Electron capture from hydrogen (n = 2) into O⁷⁺ (n = 11)

An electron in ℝ³ has H = −½Δ − 8/r_A − 1/r_B in atomic units, with A and B fixed R apart. In ξ = (r_A+r_B)/R and η = (r_B−r_A)/R, the level 11mσ of OH⁸⁺ has axial angular momentum m = 0, one node in ξ and 9 nodes in η, and 12nσ has one more in η (the names are those of the united atom). How close do their energies E come for 30 ≤ R ≤ 50?

Bounds are rounded outwards (lower ones down, upper ones up). Percentages and the tables' bounds on the gap come from the printed numbers.

A's n = 11 parabolic state with n₁ = 1, n₂ = 9 has E ≈ −32/121 − 1/R − 33/(2R²) − 3993/(16R³), and B's n = 2 state with n₂ = 0 has E ≈ −1/8 − 8/R + 24/R² − 48/R³. To order 1/R these uncertified curves meet at 7/(135/968) = 50.2, and with all their terms at 42.6. Their combinations have 9 + 0 = 9 or 10 nodes in η.

With E = −2p²/R², 2r_Ar_B(H−E) is the sum of X = −∂(ξ²−1)∂ + p²(ξ²−1) − 9Rξ on ξ > 1 and Y = −∂(1−η²)∂ + p²(1−η²) − 7Rη on |η| < 1. Both levels use X's second eigenvalue α, with Y's tenth or eleventh β. Those never coincide, so 11mσ and 12nσ can't cross. As α + β grows with p and vanishes at a level, the level is above a trial energy exactly when α + β > 0 there. On Laguerre and Legendre series, X and Y are diagonal plus a sum of squares. Dropping the squares beyond a cut gives exact floors under α and β, and zeroing the coefficients beyond it gives ceilings.
At R = 42.33 and p = 16.46, 11mσ has α ≤ −316.7 and β ≤ 316.6, so α + β ≤ −0.1, and 12nσ has α ≥ −316.72 and β ≥ 316.79, so α + β ≥ 0.07. In Y, 270.9(1−η²) − 296.3η crests at η = −0.55 with the value 351.9, 35.3 above 11mσ's β ≈ 316.6, so the electron has to tunnel from B to A.

At 42.33, cuts at N Laguerre and L Legendre terms give:
N | L | 11mσ | 12nσ | apart by at least | time
4 | 23 | [−0.361, −0.302] | [−0.360, −0.290] | overlap | 20 ms
4 | 26 | [−0.3086, −0.3023] | [−0.3047, −0.3007] | overlap | 20 ms
4 | 29 | [−0.3047, −0.3025] | [−0.3035, −0.3021] | overlap | 20 ms
5 | 29 | [−0.30275, −0.30258] | [−0.30236, −0.30223] | 0.00022 | 20 ms
5 | 32 | [−0.302637, −0.302607] | [−0.302287, −0.302256] | 0.00032 | 20 ms
6 | 32 | [−0.302612, −0.302609] | [−0.302260, −0.302258] | 0.000349 | 20 ms

From 30 to 50 the two trade places. The last column has each one's probability (uncertified) of being on B's side of the crest in Y's potential.
R | 11mσ | 12nσ | gap ≤ | on B
30 | [−0.371, −0.370] | [−0.334, −0.333] | 0.038 | 0.87, 0.13
42 | [−0.30379, −0.30378] | [−0.30289, −0.30288] | 0.00091 | 0.95, 0.05
42.25 | [−0.30286, −0.30285] | [−0.30246, −0.30245] | 0.00041 | 0.72, 0.28
42.33 | [−0.3026102, −0.3026101] | [−0.3022588, −0.3022587] | 0.000352 | 0.46, 0.54
42.4 | [−0.30245, −0.30244] | [−0.30205, −0.30204] | 0.00041 | 0.24, 0.76
42.6 | [−0.30210, −0.30209] | [−0.30132, −0.30131] | 0.00079 | 0.04, 0.96
50 | [−0.294, −0.293] | [−0.277, −0.276] | 0.018 | <0.01, >0.99

A table says nothing between its rows, but the product RE falls as R grows, by the virial theorem. So on a stretch [x, y] the gap is at least (y × 12nσ's floor at y − x × 11mσ's ceiling at x)/y. For instance,
on [47.3, 50], (47.3×0.296 − 50×0.277)/50 ≥ 0.00301;
on [45.6, 47.3], (45.6×0.298 − 47.3×0.285)/47.3 ≥ 0.00228;
on [44.5, 45.6], (44.5×0.2995 − 45.6×0.2904)/45.6 ≥ 0.00187;
on [42.334, 42.361], (42.334×0.30259 − 42.361×0.30217)/42.361 ≥ 0.000227;
on [42.308, 42.334], (42.308×0.30267 − 42.334×0.30225)/42.334 ≥ 0.000234;
on [42.28, 42.308], (42.28×0.30275 − 42.308×0.30232)/42.308 ≥ 0.000229;
on [33, 36.4], (33×0.349 − 36.4×0.314)/36.4 ≥ 0.00240;
on [30, 33], (30×0.37 − 33×0.324)/33 ≥ 0.0123.
29 stretches prove a gap of at least 0.000200, 49 stretches (1.0 s) prove 0.000320, and 92 stretches (2.0 s) prove 0.000345. So the least gap is in [0.000345, 0.000352], which fixes it to 2.0%; its top end is 0.28% of hydrogen's n = 2 binding energy.

The slopes of the two series differ by 7/R² − 81/R³ − 605/R⁴ = 0.00265 at R = 42.3. With that, Landau–Zener theory (no bound) gives even odds of capture in one passage at the radial speed π(0.000352)²/(2 ln 2 × 0.00265) = 0.00011.